The magnetization curve of a spin-(1, ½) Heisenberg strip with two sites, one pentagon and one hexagon per cell

Each cell n ∈ ℤ has spins aₙ and bₙ of lengths 1 and ½ (ħ = 1), and

H = H₀ − h Sᶻ_total, with H₀ = Σₙ [aₙ·bₙ + bₙ·aₙ₊₁ + aₙ·aₙ₊₂].

Bound M, the ground state's Sᶻ per cell, for h ≥ 0.

Bounds on energies, M and h are rounded outwards (lower ones down, upper ones up). Widths come from the printed bounds.

Let e(h) be the ground-state energy per cell. At h = 4, the translates of

K = 0.6 a₁·b₁ + 0.4 a₂·b₂ + 0.4 b₁·a₂ + 0.6 b₂·a₃ + a₁·a₃ − 1.75 aᶻ₁ − 0.5 aᶻ₂ − 1.75 aᶻ₃ − 2 bᶻ₁ − 2 bᶻ₂

add up to H. The lowest sectors of K begin at −4.116 for total Sᶻ = 0 (26 states), −4.520 for 1 (22), −4.654 for 2 (13) and −4.659 for 3 (5). So e(4) ≥ −4.659.

Below, L ≤ e comes in the same way from clusters of up to nine spins, with optimized weights. These are separate certificates, which are not printed, and L(4) = −4.447 improves on the bound from K. A matrix-product state with ⟨H₀⟩ ≤ ε and magnetization m (both rounded safely) gives e ≤ U = ε − hm, rounded up. Reversing all spins shows that M ≥ 0 for h > 0. A ground state at h is a trial state at h′, so (h′ − h)M ≤ U(h) − L(h′), and the best h′ on each side gives the last column. A cluster certificate proves M = 1.5 for h > 5.309.

h | ε | m | U | L | proved M
0 | −2.2088 | 0 | −2.2088 | −2.438 | within ±0.34
0.5 | −2.1785 | 0.1184 | −2.2377 | −2.468 | 0 to 0.48
1 | −2.0715 | 0.2595 | −2.331 | −2.56 | 0 to 0.61
1.5 | −1.8645 | 0.4296 | −2.5089 | −2.71 | 0.04 to 0.73
2 | −1.6537 | 0.5504 | −2.7545 | −2.945 | 0.19 to 0.84
2.5 | −1.3794 | 0.6723 | −3.0601 | −3.232 | 0.35 to 0.93
3 | −1.0415 | 0.7951 | −3.4268 | −3.597 | 0.48 to 1.03
3.5 | −0.6259 | 0.9229 | −3.856 | −4.004 | 0.62 to 1.16
4 | −0.1335 | 1.0542 | −4.3503 | −4.447 | 0.75 to 1.25
4.5 | 0.4152 | 1.1834 | −4.9101 | −5.016 | 0.92 to 1.34
5 | 1.0726 | 1.3215 | −5.5349 | −5.595 | 1.08 to 1.44
5.5 | 2 | 1.5 | −6.25 | −6.25 | 1.5

The trial magnetization rises at every step of this grid until it saturates.

At h = 2.5, the rows 1.5 and 4 give (−2.71 + 3.0601)/1 ≤ M ≤ (−3.0601 + 4.447)/1.5. That interval depends on the cluster (a run of sites in the order a₁, b₁, a₂, …) as follows. The row a₁…a₃ beats the −4.659 of K on the same cluster, because K has simple weights in place of the optimal ones.

best of up to three clusters of each length, by the sum of both L | L(1.5) | L(4) | M(2.5) | width, as a part of saturation | time
a₁…a₃ | −3.124 | −4.657 | 0 to 1.07 | 71% | 0.1 s
a₁…b₃ | −3.085 | −4.645 | 0 to 1.06 | 71% | 0.3 s
b₁…b₄ | −3.042 | −4.634 | 0.01 to 1.05 | 69% | 0.3 s
a₁…b₄ | −3.013 | −4.633 | 0.04 to 1.05 | 67% | 0.8 s
first table (up to 9 spins) | −2.71 | −4.447 | 0.35 to 0.93 | 39% | 2 s

The rounded table can't prove an exactly flat plateau, but it limits how wide one can be. A state of magnetization M has ⟨H₀⟩ ≥ L + hM for every row of the first table. To be a ground state it must lie at or below every trial energy, which is possible only between the fields listed here for chosen values of M.

M | ⟨H₀⟩ ≥ | lowest h | highest h
0 | −2.438 | 0 | (−1.8645 + 2.438)/0.4296 ≤ 1.34
1/2 | −1.945 | (−1.945 + 2.1785)/(0.5 − 0.1184) ≥ 0.61 | (−1.0415 + 1.945)/(0.7951 − 0.5) ≤ 3.07
1 | −0.447 | (−0.447 + 1.0415)/(1 − 0.7951) ≥ 2.90 | (0.4152 + 0.447)/(1.1834 − 1) ≤ 4.71